Concavity between exact solutions for a sextic potential in three dimensions

(a) A particle in three dimensions has H = −∇² + V with V = 4r⁶ + 2r⁴ − 111r²/4 (ħ²/2m = 1). E₀ is its lowest energy with angular momentum ℓ = 3. Enclose E₀ using nearby potentials whose lowest states are known in closed form.
(b) As in (a), with V = 4r⁶ + 4r⁴ − 27r².
(c) As in (a), with V = 4r⁶ + 8r⁴ − 24r².

Bounds, including those on roots, are rounded outwards (lower ones down, upper ones up). Gaps and percentages come from the rounded numbers as printed.

(a) Writing ψ = r³Yf(r), with Y a spherical harmonic, makes f a radial function in 9 dimensions, with ∇²f = f″ + 8f′/r and weight r⁸.

Let λ be the coefficient of r² in V, here −111/4. The lowest level E(λ) is a minimum of linear functions, so it is concave. With φ = e^(−r⁴/2 − r²/4),
  Hφ = [(λ + 87/4)r² + 9/2]φ
  H(r²φ) = [(λ + 119/4)r⁴ + 13r²/2 − 18]φ
  H(r⁴φ) = [(λ + 151/4)r⁶ + 17r⁴/2 − 44r²]φ
At λ = −8N − 87/4, H keeps polynomials of degree N in r², times φ. The N + 1 eigenfunctions so found have at most N nodes, so they are the lowest.

N = 0, λ = −87/4: E = 9/2.

N = 1, λ = −119/4: the matrix [[9/2, −18], [−8, 13/2]] has the characteristic polynomial E² − 11E − 459/4, with lowest root 11/2 − √145, between −6.5416 and −6.5415.

N = 2, λ = −151/4: the matrix [[9/2, −18, 0], [−16, 13/2, −44], [0, −8, 17/2]] has the characteristic polynomial E³ − 39E²/2 − 2069E/4 + 30267/8, with lowest root between −18.7772 and −18.7771.

The chord from N = 0 to 1 lies under the curve, so E₀ ≥ (1/4)(4.5) + (3/4)(−6.5416) ≥ −3.7812. The chord from N = 2 to 1, continued, lies over it: E₀ ≤ (5/4)(−6.5415) − (1/4)(−18.7772) ≤ −3.4825.

A rough trial state does no better. Take f = φ = r⁴ e^(−3r²), so that f′/φ = 4/r − 6r. Averaging over the normalized φ², ⟨rⁿ⁺²⟩/⟨rⁿ⟩ = (n + 17)/12, so ⟨1/r²⟩ = 4/5, ⟨r²⟩ = 17/12, ⟨r⁴⟩ = 323/144 and ⟨r⁶⟩ = 2261/576. Then
  kinetic = ⟨36r² − 48 + 16/r²⟩ = 51 − 48 + 64/5 = 79/5
  potential = ⟨4r⁶ + 2r⁴ − 111r²/4⟩ = 2261/144 + 323/72 − 629/16 = −153/8
and E₀ ≤ 79/5 − 153/8 = −133/40 = −3.325.

So −3.7812 ≤ E₀ ≤ −3.4825, a gap of 1.5% of the height above the bottom of the well (20.3). Numerically (uncertified) E₀ ≈ −3.67068. On the same scale the lower bound misses it by 0.54%, and the upper bounds −3.4825 and −3.3250 by 0.93% and 1.7%.

(b) Let λ be the coefficient of r² in V, here −27. With φ = e^(−r⁴/2 − r²/2),
  Hφ = [(λ + 21)r² + 9]φ
  H(r²φ) = [(λ + 29)r⁴ + 13r² − 18]φ
  H(r⁴φ) = [(λ + 37)r⁶ + 17r⁴ − 44r²]φ
At λ = −8N − 21, H keeps polynomials of degree N in r², times φ.

N = 0, λ = −21: E = 9.

N = 1, λ = −29: the matrix [[9, −18], [−8, 13]] has the characteristic polynomial E² − 22E − 27, with lowest root 11 − 2√37, between −1.1656 and −1.1655.

N = 2, λ = −37: the matrix [[9, −18, 0], [−16, 13, −44], [0, −8, 17]] has the characteristic polynomial E³ − 39E² − 149E + 6075, with lowest root between −12.4151 and −12.415.

The chord from N = 0 to 1 lies under the curve, so E₀ ≥ (1/4)(9) + (3/4)(−1.1656) ≥ 1.3758. The chord from N = 2 to 1, continued, lies over it: E₀ ≤ (5/4)(−1.1655) − (1/4)(−12.4151) ≤ 1.6469.

A rough trial state does no better. Take f = φ = r³ e^(−3r²), so that f′/φ = 3/r − 6r. Averaging over the normalized φ², ⟨rⁿ⁺²⟩/⟨rⁿ⟩ = (n + 15)/12, so ⟨1/r²⟩ = 12/13, ⟨r²⟩ = 5/4, ⟨r⁴⟩ = 85/48 and ⟨r⁶⟩ = 1615/576. Then
  kinetic = ⟨36r² − 36 + 9/r²⟩ = 45 − 36 + 108/13 = 225/13
  potential = ⟨4r⁶ + 4r⁴ − 27r²⟩ = 1615/144 + 85/12 − 135/4 = −2225/144
and E₀ ≤ 225/13 − 2225/144 = 3475/1872 < 1.8564.

So 1.3758 ≤ E₀ ≤ 1.6469, a gap of 1.3% of the height above the bottom of the well (21.2). Numerically (uncertified) E₀ ≈ 1.47523. On the same scale the lower bound misses it by 0.47%, and the upper bounds 1.6469 and 1.8564 by 0.81% and 1.8%.

(c) Let λ be the coefficient of r² in V, here −24. With φ = e^(−r⁴/2 − r²),
  Hφ = [(λ + 18)r² + 18]φ
  H(r²φ) = [(λ + 26)r⁴ + 26r² − 18]φ
  H(r⁴φ) = [(λ + 34)r⁶ + 34r⁴ − 44r²]φ
At λ = −8N − 18, H keeps polynomials of degree N in r², times φ.

N = 0, λ = −18: E = 18.

N = 1, λ = −26: the matrix [[18, −18], [−8, 26]] has the characteristic polynomial E² − 44E + 324, with lowest root 22 − 4√10, between 9.3508 and 9.3509.

N = 2, λ = −34: the matrix [[18, −18, 0], [−16, 26, −44], [0, −8, 34]] has the characteristic polynomial E³ − 78E² + 1324E + 216, with lowest root between −0.1617 and −0.1616.

The chord from N = 0 to 1 lies under the curve, so E₀ ≥ (1/4)(18) + (3/4)(9.3508) ≥ 11.5131. The chord from N = 2 to 1, continued, lies over it: E₀ ≤ (5/4)(9.3509) − (1/4)(−0.1617) ≤ 11.7291.

A rough trial state does no better. Take f = φ = r² e^(−3r²), so that f′/φ = 2/r − 6r. Averaging over the normalized φ², ⟨rⁿ⁺²⟩/⟨rⁿ⟩ = (n + 13)/12, so ⟨1/r²⟩ = 12/11, ⟨r²⟩ = 13/12, ⟨r⁴⟩ = 65/48 and ⟨r⁶⟩ = 1105/576. Then
  kinetic = ⟨36r² − 24 + 4/r²⟩ = 39 − 24 + 48/11 = 213/11
  potential = ⟨4r⁶ + 8r⁴ − 24r²⟩ = 1105/144 + 65/6 − 26 = −1079/144
and E₀ ≤ 213/11 − 1079/144 = 18803/1584 < 11.8706.

So 11.5131 ≤ E₀ ≤ 11.7291, a gap of 0.91% of the height above the bottom of the well (23.8). Numerically (uncertified) E₀ ≈ 11.59107. On the same scale the lower bound misses it by 0.33%, and the upper bounds 11.7291 and 11.8706 by 0.58% and 1.2%.